He⁺ in an anisotropic trap, m = 2: a lower bound from the local energy, built term by term

An electron moves at distance r from a charge 2 fixed at the origin, and at distance ρ from the z axis. A harmonic trap centred on the origin has frequency 0.06 along z and 0.2 across. E is the lowest level with angular momentum 2 about the z axis. In atomic units
  H = −∇²/2 + V, with V = −2/r + ρ²/50 + 9z²/5000.
A large variational calculation gives E ≈ 0.052750 (computed). The task is to prove a lower bound without a basis set.

The configurations are 0 ≤ ρ ≤ r, and V = −2/r + 9r²/5000 + 91ρ²/5000. The lowest state is unique and has no nodes beyond those that its symmetry forces, so it is χ times a function of r and ρ, where χ = (x + iy)². As ∇²χ = 0, ∇²(χf) = χΔf, where Δf = ∇²f + 2∇χ·∇f/χ. Then
  |∇r|² = 1, |∇ρ|² = 1, ∇r·∇ρ = ρ/r, Δr = 6/r, Δρ = 5/ρ.

The local energy of φ = χ exp(−S) is
  W = Hφ/φ = V + ΔS/2 − |∇S|²/2.
For any state ψ of this form, integration by parts gives ⟨ψ|H − W|ψ⟩ = ∫|∇ψ − ψ∇φ/φ|²/2 ≥ 0, so E ≥ inf W (Barta's inequality). Here S must be finite inside the region. It may have cusps, but no kink across a surface, which would add a delta function to W. W is concave in the coefficients of S, so optimizing them is a convex problem with one constraint for each configuration, and only a few constraints are active. Adding a multiple of f to S changes W at the rate Δf/2 − ∇S·∇f. It can raise the best bound by at most its coefficient times the sum of these rates, weighted by the active constraints' Lagrange multipliers. Limits are for ε → 0⁺. Where W diverges, the constraint is that its leading coefficient is not negative, and the rates are those of that coefficient. The rates use the printed coefficients. Multipliers and optimized values are only computed. The multipliers add up to 1, apart from those where W diverges, and negligible ones are left out. “Proved” means that W ≥ the bound, with its denominators cleared, was verified rigorously for all configurations by Bernstein subdivision. Proved bounds are rounded down, and the gaps and their percentages come from the bounds and E as printed.

Start with S = αr, for which
  W = (3α − 2)/r − α²/2 + 9r²/5000 + 91ρ²/5000.
With α = 0.7, E ≥ −0.2 is proved, which leaves a gap of 0.25 to the computed E.
At the optimum, the active constraint is:
  (1) r = 4, ρ = 0 (along the axis): W = −α²/2 + 3α/4 − 589/1250, multiplier 1
Constraint (1) lies on ρ = 0, where
  W = (3α − 2)/r − α²/2 + 9r²/5000.

Each new term comes from a scan of simple ones, with constants sized from the variational wave function. Every candidate in turn is added, with all the coefficients roughly optimized, and one is picked by how much of the gap it closes, with a penalty for a long Δf. The other candidates shown are sampled afterwards, favouring those that gain, but leaving out any that beat it or nearly tie. Pairs of the candidates shown are tried too, though some may be skipped. A pair is kept only if it looks clearly better than those tried that include the term picked and have no tiny coefficient. The search also tries dropping a term that it added earlier, or changing any constant in it. These tries are reported only when they are adopted.

Round 1. About 80 candidates are tried for a term βf, including these:
  f = ρ⁴/(r³(3 + r)), Δf = 32ρ²/(r³(3 + r)) − 30ρ⁴/(r⁵(3 + r)) − 8ρ⁴/(r⁴(3 + r)²) + 2ρ⁴/(r³(3 + r)³).
  f = r/(30 + ρ²), Δf = 6/(r(30 + ρ²)) − 12r/(30 + ρ²)² − 4ρ²/(r(30 + ρ²)²) + 8rρ²/(30 + ρ²)³.
  f = ln(30 + ρ²), Δf = 12/(30 + ρ²) − 4ρ²/(30 + ρ²)².
  f = rρ²/(3 + r), Δf = 12r/(3 + r) + 10ρ²/(r(3 + r)) − 12ρ²/(3 + r)² + 2rρ²/(3 + r)³.
Two more from the sample are left out, because their weighted sums of rates are unreliable.
With all the coefficients optimized again:
  f | rate at (1) | best β | bound
  ρ⁴/(r³(3 + r)) | 0 | no gain (meaning under about 1% of what is left to gain)
  r/(30 + ρ²) | −0.025 | −14 | 0.027
  ln(30 + ρ²) | 0.2 | 1.1 | 0.000
  rρ²/(3 + r) | 3.4 | 0.075 | 0.037
Keep rρ²/(3 + r), so that S = αr + βrρ²/(3 + r).
With β = 0.075 and α = 0.76, E ≥ 0.0362 is proved, which leaves a gap of 0.017.
At the optimum, the active constraints are:
  (1) r = 3.74, ρ = 3.74 (perpendicular to the axis): multiplier 0.65
  (2) r = 2.17, ρ = 0 (along the axis): multiplier 0.35
Constraint (1) lies on r = ρ, where
  W = (3α − 2)/ρ + ρ²/50 + 11βρ/(3 + ρ) − 6βρ²/(3 + ρ)² + βρ³/(3 + ρ)³ − (α + 3βρ²/(3 + ρ) − βρ³/(3 + ρ)²)²/2.

Round 2. About 80 candidates are tried for a term γf, including these:
  f = rρ²/(30 + r²), Δf = 12r/(30 + r²) + 10ρ²/(r(30 + r²)) − 26rρ²/(30 + r²)² + 8r³ρ²/(30 + r²)³.
  f = rρ²/(5 + r²), Δf = 12r/(5 + r²) + 10ρ²/(r(5 + r²)) − 26rρ²/(5 + r²)² + 8r³ρ²/(5 + r²)³.
  f = ρ³/(3 + r), Δf = 21ρ/(3 + r) − 12ρ³/(r(3 + r)²) + 2ρ³/(3 + r)³.
  f = r/(3 + ρ²), Δf = 6/(r(3 + ρ²)) − 12r/(3 + ρ²)² − 4ρ²/(r(3 + ρ²)²) + 8rρ²/(3 + ρ²)³.
  f = r²ρ²/(5 + r²), Δf = 12r²/(5 + r²) + 22ρ²/(5 + r²) − 30r²ρ²/(5 + r²)² + 8r⁴ρ²/(5 + r²)³.
  f = rρ²/(1 + r), Δf = 12r/(1 + r) + 10ρ²/(r(1 + r)) − 12ρ²/(1 + r)² + 2rρ²/(1 + r)³.
With all the coefficients optimized again:
  f | rates at (1), (2) | weighted sum | best γ | bound
  rρ²/(30 + r²) | −0.24, 0.38 | −0.023 | −0.11 | 0.0392
  rρ²/(5 + r²) | −0.575, 1.34 | 0.095 | 0.0062 | 0.0370
  ρ³/(3 + r) | −1.6, 0 | −1.0 | −0.030 | 0.0452
  r/(3 + ρ²) | 0.030, −1.2 | −0.40 | −0.034 | 0.0406
  r²ρ²/(5 + r²) | −1.96, 2.91 | −0.26 | −0.025 | 0.0419
  rρ²/(1 + r) | −2.0, 4.1 | 0.14 | 0.0085 | 0.0373
Keep ρ³/(3 + r), so that S = αr + βrρ²/(3 + r) + γρ³/(3 + r).
With γ = −0.03, β = 0.111 and α = 0.73, E ≥ 0.0449 is proved, which leaves a gap of 0.0079.
At the optimum, the active constraints are:
  (1) r = 3.9, ρ = 3.7 (at 72° to the axis): multiplier 0.62
  (2) r = 2.1, ρ = 1.5 (at 46° to the axis): multiplier 0.38

Round 3. About 80 candidates are tried for a term δf, including these:
  f = ρ²/(10 + ρ²), Δf = 40(30 + ρ²)/(10 + ρ²)³.
  f = ρ⁴/(r³(3 + r)).
  f = ρ⁶/r⁵, Δf = 60ρ⁴/r⁵ − 60ρ⁶/r⁷.
  f = ρ²/(3 + ρ²), Δf = 12(9 + ρ²)/(3 + ρ²)³.
With all the coefficients optimized again:
  f | rates at (1), (2) | weighted sum | best δ | bound
  ρ²/(10 + ρ²) | −0.079, 0.22 | 0.035 | 0.051 | 0.0461
  ρ⁴/(r³(3 + r)) | −0.047, 0.32 | 0.092 | 0.035 | 0.0480
  ρ⁶/r⁵ | −0.33, 1.7 | 0.44 | 0.0089 | 0.0477
  ρ²/(3 + ρ²) | −0.058, 0.26 | 0.063 | 0.021 | 0.0457
Keep ρ⁴/(r³(3 + r)), so that S = αr + βrρ²/(3 + r) + γρ³/(3 + r) + δρ⁴/(r³(3 + r)).
With δ = 0.035, γ = −0.04, β = 0.123 and α = 0.71, E ≥ 0.0478 is proved, which leaves a gap of 0.0050.
At the optimum, the active constraints are:
  (1) r = 3.59, ρ = 3.33 (at 68° to the axis): multiplier 0.84
  (2) r = 1.5, ρ = 1.5 (perpendicular to the axis): multiplier 0.07
  (3) r = 1.21, ρ = 0.45 (at 22° to the axis): multiplier 0.06
  (4) r = 2.2, ρ = 1.9 (at 60° to the axis): multiplier 0.03

Round 4. About 70 candidates are tried for a term ηf, including these:
  f = ρ²/(r(1 + r)), Δf = 12/(r(1 + r)) − 8ρ²/(r³(1 + r)) − 8ρ²/(r²(1 + r)²) + 2ρ²/(r(1 + r)³).
  f = ln(30 + ρ²).
  f = (r² − ρ²)²/(10 + r)³, Δf = 6(200r − 30r² + 70ρ² − 3r³ + 5rρ²)(r² − ρ²)/(r(10 + r)⁵).
  f = r(r² − ρ²)/(10 + r), Δf = 12r/(10 + r) − 10ρ²/(r(10 + r)) − 12r²/(10 + r)² + 12ρ²/(10 + r)² + 2r³/(10 + r)³ − 2rρ²/(10 + r)³.
  f = (r² − ρ²)²/(3 + r)², Δf = 2(54r − 6r² + 42ρ² − 5r³ + 11rρ²)(r² − ρ²)/(r(3 + r)⁴).
With all the coefficients optimized again:
  f | rates at (1), (2), (3), (4) | weighted sum | best η | bound
  ρ²/(r(1 + r)) | −0.034, −0.14, 1.9, 0.11 | 0.079 | no gain
  ln(30 + ρ²) | −0.033, 0.10, 0.19, 0.083 | −0.0068 | −0.17 | 0.0487
  (r² − ρ²)²/(10 + r)³ | 0.0029, 0, 0.0012, 0.0025 | 0.0026 | 1.2 | 0.0507
  r(r² − ρ²)/(10 + r) | 0.071, 0.13, 0.28, 0.14 | 0.090 | 0.026 | 0.0497
  (r² − ρ²)²/(3 + r)² | 0.17, 0, 0.014, 0.15 | 0.15 | 0.024 | 0.0511
Keep (r² − ρ²)²/(3 + r)², so that S = αr + βrρ²/(3 + r) + γρ³/(3 + r) + δρ⁴/(r³(3 + r)) + η(r² − ρ²)²/(3 + r)².
With η = 0.024, δ = 0.032, γ = −0.0464, β = 0.1294 and α = 0.7112, E ≥ 0.05107 is proved, which leaves a gap of 0.0017.
At the optimum, the active constraints are:
  (1) r = 3.61, ρ = 3.15 (at 61° to the axis): multiplier 0.417
  (2) r = 3.9, ρ = 3.9 (perpendicular to the axis): multiplier 0.31
  (3) r = 1.6, ρ = 1.6 (perpendicular to the axis): multiplier 0.14
  (4) r = 2.1, ρ = 1.6 (at 50° to the axis): multiplier 0.13
  (5) r = 16.8, ρ = 4.8 (at 17° to the axis): multiplier 0.003

Round 5. About 70 candidates are tried for a term ζf, including these:
  f = ln(10 + ρ²), Δf = 12/(10 + ρ²) − 4ρ²/(10 + ρ²)².
  f = rρ²/(10 + r), Δf = 12r/(10 + r) + 10ρ²/(r(10 + r)) − 12ρ²/(10 + r)² + 2rρ²/(10 + r)³.
  f = rρ²/(30 + r²).
  f = (r² − ρ²)²/(10 + r)², Δf = 2(600r − 20r² + 140ρ² − 5r³ + 11rρ²)(r² − ρ²)/(r(10 + r)⁴).
  f = ln(30 + ρ²).
With all the coefficients optimized again:
  f | rates at (1), (2), (3), (4), (5) | weighted sum | best ζ | bound
  ln(10 + ρ²) | −0.0542, −0.168, 0.232, 0.272, −0.147 | −0.0073 | −0.015 | 0.05118
  rρ²/(10 + r) | 0.12, −0.81, 0.88, 0.92, −2.6 | 0.034 | 0.012 | 0.05130
  rρ²/(30 + r²) | −0.0106, −0.296, 0.304, 0.307, −0.109 | −0.014 | −0.029 | 0.05139
  (r² − ρ²)²/(10 + r)² | 0.046, 0, 0, 0.033, −21 | −0.040 | −0.010 | 0.05129
  ln(30 + ρ²) | −0.0145, −0.0821, 0.0971, 0.112, −0.0819 | −0.0036 | −0.052 | 0.05121
Keep rρ²/(30 + r²), so that S = αr + βrρ²/(3 + r) + γρ³/(3 + r) + δρ⁴/(r³(3 + r)) + η(r² − ρ²)²/(3 + r)² + ζrρ²/(30 + r²).
With ζ = −0.03, η = 0.0234, δ = 0.034, γ = −0.047, β = 0.1346 and α = 0.7122, E ≥ 0.05133 is proved, which leaves a gap of 0.0014.

In all, S = 0.7122r + 0.1346rρ²/(3 + r) − 0.047ρ³/(3 + r) + 0.034ρ⁴/(r³(3 + r)) + 0.0234(r² − ρ²)²/(3 + r)² − 0.03rρ²/(30 + r²)
gives E ≥ 0.05133. The gap is 0.56% of the first one. Optimized, all the terms give 0.05139, and leaving out one that was added earlier would give:
  without rρ²/(3 + r): 0.031
  without ρ³/(3 + r): 0.0421
  without ρ⁴/(r³(3 + r)): 0.0475
  without (r² − ρ²)²/(3 + r)²: 0.0484